Lower bounds from spin-reflection positivity for an acyclic C₁₀H₁₂ hydrocarbon in the Pariser–Parr–Pople model

The molecule is C₁₀H₁₂, with the SMILES C=CC(=C)C=C(C=C)C=C. Its 10 carbons, numbered in that order, have one π orbital each, and the nine bonds are 1–2–3–4, 5–6–7–8, 9–10, 3–5 and 6–9. The Hamiltonian is H = −t Σ hᵢⱼ + U Σ nᵢ↑nᵢ↓ + Σ Vᵢⱼ(nᵢ − 1)(nⱼ − 1), where hᵢⱼ = Σσ (c†ᵢσ cⱼσ + h.c.) hops along a bond. Here t = 2.4 eV and U = 11.26 eV. The geometry is idealized as flat, with bonds of 1.4 Å and 120° angles; 1–2–3–5, 2–3–5–6, 3–5–6–7, 9–6–7–8 and 5–6–9–10 are trans. The last sum has each pair of atoms once. At r Å apart, Vᵢⱼ is Ohno's form U/√(1 + (Ur/14.4)²) rounded to 0.01 eV, which at the shortest distances gives 7.59 eV at 1.40 Å, 5.25 eV at 2.425 Å and 4.68 eV at 2.80 Å.

E(M) is the lowest energy of this finite lattice model with 10 π electrons and Sᶻ = M, that is, with total spin at least M. We certify these energies and the spin gap.

Bounds are rounded outwards (lower ones down, upper ones up), unless marked ≈. Differences and percentages come from the printed numbers, and errors marked < are rounded up.

Atoms 1, 3, 6, 8 and 10 form one sublattice, against five in the other, and we start from half the difference, M = 0. Exchange particles and holes for the down spins, with a sign on one sublattice. A state becomes a 252×252 matrix W, indexed by the occupations a of five up electrons and b of five down holes. H acts as L(W) = TW + WT + D∘W, where T is the spinless hopping, ∘ multiplies entries, and D(a, b) = ½Σᵢⱼ Vᵢⱼ(aᵢ − bᵢ)(aⱼ − bⱼ) with Vᵢᵢ = 11.26 eV. Moving one electron from atom 1 to 2 costs D = 11.26 − 7.59 = 3.67 eV. The matrix V has no eigenvalue below 1.84 eV, so the cross term −a·Vb is minus a Gram matrix.

Replacing a Hermitian W by |W| can't raise that term and changes no other, so some lowest state has W₀ ⪰ 0 (Lieb). If W ≻ 0 and L(W) ⪰ eW, then E(0) tr(W₀W) = tr(W₀L(W)) ≥ e tr(W₀W). This matrix form of Barta's bound needs only 252×252 factorizations for 63,504 amplitudes. The Hückel levels are ±5.060, ±4.014, ±2.400, ±1.904 and ±0.858 eV. W = 1 has L(W) = 2T, so the lowest five give e ≈ 2×(−14.236) = −28.472 eV. The best determinant found gives −18.44042 eV and a converged Lanczos vector −20.07321 eV. Errors below are measured from the latter, as shares of the correlation energy between the two, 1.63279 eV.

The matrix exp(−βT) is a projected spin-density-wave state, and multiplying its entries by exp(−gD), a Jastrow factor, keeps it positive (β and g are in 1/eV). With tr W² = 1 and δ = 10⁻⁷ added to the diagonal, the largest e and the Rayleigh quotient bracket E(0) (a dash is below −100):

β | g = 0 | g = 0.02 | g = 0.05 | g = 0.07 | g = 0.1
0.3 | [−26.5, −17.7] | [−22.2, −17.4] | [−21.8, −16.9] | [−22.0, −16.5] | [−22.5, −15.7]
0.5 | [–, −18.9] | [−61, −19.15] | [−22.6, −19.20] | [−20.83, −19.08] | [−21.4, −18.6]
0.7 | [–, −18.8] | [−100, −19.33] | [−37, −19.69] | [−23.0, −19.76] | [−21.4, −19.63]
1.5 | [–, −18.3] | [–, −18.9] | [−64, −19.57] | [−44, −19.81] | [−33, −19.93]
3 | [–, −18.1] | [–, −18.7] | [−90, −19.45] | [−88, −19.72] | [−90, −19.87]
10 | [–, −18.1] | [–, −18.7] | [–, −19.44] | [–, −19.71] | [–, −19.87]

The best lower bound here, at β = 0.5 and g = 0.07, errs by 46%, and the best upper bound, at β = 1.5 and g = 0.1, by 8.8%. The latter state's own lower bound is worse than that of W = 1. Lanczos vectors grown from W = 1 needn't be positive, so δ is tuned for their lower bounds.

steps | least eigenvalue of W | δ | E(0) ≥ | error | E(0) ≤ | error
4 | −0.04 | 0.1 | −23.31 | 198% | −16.413 | 224%
8 | −0.01 | 0.1 | −21.47 | 86% | −19.816 | 16%
12 | −0.003 | 0.03 | −21.68 | 98% | −20.0655 | 0.47%
16 | −3×10⁻⁴ | 0.003 | −20.67 | 37% | −20.07283 | 0.023%
24 | −9×10⁻⁶ | 3×10⁻⁴ | −20.105 | 1.9% | −20.07321 | <0.0007%

After 74 Lanczos steps, W's eigenvalues begin 0.906, 0.253, 0.171, 0.161 and 0.147, and two of the 252 are below 10⁻⁷. With δ = 10⁻⁷ it proves −20.07323 ≤ E(0) ≤ −20.07321 eV, in 0.5 s. Other sectors go the same way.

M | size of W | free electrons | E(M) ≥ | E(M) ≤ | E(M) − E(M − 1)
0 | 252 | −28.472 | −20.0733 | −20.0732 | –
1 | 210 | −26.756 | −18.7148 | −18.7147 | [1.3584, 1.3586]
2 | 120 | −22.948 | −16.0482 | −16.0480 | [2.6665, 2.6668]
3 | 45 | −18.148 | −12.7297 | −12.7296 | [3.3183, 3.3186]
4 | 10 | −10.120 | −6.8683 | −6.8682 | [5.8613, 5.8615]
5 | 1 | 0.000 | 0.0000 | 0.0000 | [6.8682, 6.8683]

So the ground state is a singlet, and the lowest state of higher spin is 1.3584 to 1.3586 eV above it, against 1.716 eV for free electrons.